CH₃ torsion in trans-crotonaldehyde: the A–E splitting

The CH₃ group of trans-crotonaldehyde (SMILES C/C=C/C=O), with the dihedral O–C–C–C near 180°, turns about its C–C bond. In cm⁻¹, on 2π-periodic functions,

H = −6.43 d²/dφ² + V, V = 609(1 − cos 3φ)/2 − 8(1 − cos 6φ)/2.

V was fitted to MP2/def2-TZVP energies along a relaxed scan, and F = 6.43 comes from the reduced moment of inertia; the rounded numbers define H.

H mixes the waves exp(imφ) only within a class of m modulo 3. Let E_A and E_E be the lowest levels for m ≡ 0 and m ≡ 1, and bound δ = E_E − E_A. All claims are about this model, not about experiment.

Bounds, including derived ones, are rounded outwards (lower ones down, upper ones up). Widths, ratios and the difference of two Ritz values come from the printed numbers.

With c = cos 3φ, V = 296.5 − 304.5c + 8c² ≥ 0. The positive function exp(bc) has local energy Hψ/ψ = V + 57.87(bc − b²(1 − c²)). At b = 1.46 that is 173.1443 − 220.0098c + 131.3557c², least at c = 0.837, so by Barta's inequality both levels are at least 81.01.

In plane waves the diagonal is 6.43m² + 300.5, and m is coupled to m ± 3 by −152.25 and to m ± 6 by 2. For E_E keep the 5 waves m = −5, −2, 1, 4, 7, whose diagonal entries are 461.25, 326.22, 306.93, 403.38, 615.57. The lowest eigenvector of this block is about (0.236, 0.584, 0.672, 0.375, 0.106), and gives E_E ≤ 90.67.

Since V ≥ 0 and E_E ≤ 90.7, on the omitted waves H − E_E is at least the diagonal matrix 6.43m² − 90.7, which is 320.82 at m = −8, 552.3 at m = 10, 687.33 at m = −11 and 995.97 at m = 13, and larger beyond. Eliminating them (a Schur complement) therefore takes at most Σₘ H_am H_mb/(6.43m² − 90.7) from the block, as a matrix in a and b. The corners lose 152.25²/320.82 + 2²/687.33 = 72.258 at m = −5 and 152.25²/552.3 + 2²/995.97 = 41.974 at m = 7; the off-diagonal entries beside them lose −0.949 and −0.551, and the diagonal loses 0.0125 at m = −2 and 0.00724 at m = 4. With 85.54 subtracted from its diagonal, the lowered block has the positive pivots 303.5, 165.2, 82.92, 44.94, 0.11. So E_E ≥ 85.54.

Keeping more waves of least |m| in each class gives:

waves | E_A | E_E | δ | width/final δ | time
1 | ≤ 300.5 | ≤ 307.0 | no bound | – | 1 ms
3 | [10, 114] | [−244, 117] | [−358, 107] | 130000 | 8 ms
5 | [86.85, 89.84] | [85.54, 90.67] | [−4.3, 3.9] | 2200 | 20 ms
7 | [88.115, 88.177] | [88.09, 88.23] | [−0.09, 0.12] | 57 | 30 ms
9 | [88.13110, 88.13167] | [88.1345, 88.1362] | [0.0028, 0.0051] | 0.62 | 50 ms
11 | [88.1312043, 88.1312067] | [88.1349022, 88.1349103] | [0.003695, 0.003706] | 0.0030 | 70 ms
13 | [88.131204662, 88.131204667] | [88.134903376, 88.134903397] | [0.003698709, 0.003698735] | 7.0×10⁻⁶ | 90 ms

With 1 wave the omitted floor, 57.87 at |m| = 3, is not above the rounded upper bound 300.5, so E_A has no Schur bound. Barta's bound misses E_A by 7.1, or 1900 times δ, and the Schur bound overtakes it with 5 waves. The two levels' brackets separate with 9 waves. The difference of two Ritz values is no bound: with 7 waves it is 0.053. For trans-crotonaldehyde the splitting is 110.88 to 110.89 MHz, 0.000575 of the free rotor's value 6.43 cm⁻¹.

Changing one thing at a time:

change | waves | E_A | δ | lower end/0.003698709
CD₃ (F = 3.76) | 17 | [68.009, 68.010] | [6.277×10⁻⁵, 6.278×10⁻⁵] | 0.0170
CT₃ (F = 2.86) | 17 | [59.530, 59.531] | [5.011×10⁻⁶, 5.012×10⁻⁶] | 0.00135
cos 6φ term dropped | 13 | [90.087, 90.088] | [0.00348256, 0.00348265] | 0.942
coefficient 609 lowered to 520 | 13 | [80.863, 80.864] | [0.008755, 0.008756] | 2.37
coefficient 609 raised to 700 | 13 | [95.015, 95.016] | [0.001617, 0.001618] | 0.437

Without the term in cos 6φ H is Mathieu's operator with q = 609/57.87 ≈ 10.5236. The deep-well formula 347.22·√(2/π)·q^(3/4)·exp(−4√q) gives 0.003748, which is 1.08 times the certified 0.00348256.

Gaps and ratios use the printed bounds unless stated. Intermediate decimals and uncertified values are each rounded from full precision. The final splitting is the row with 13 waves.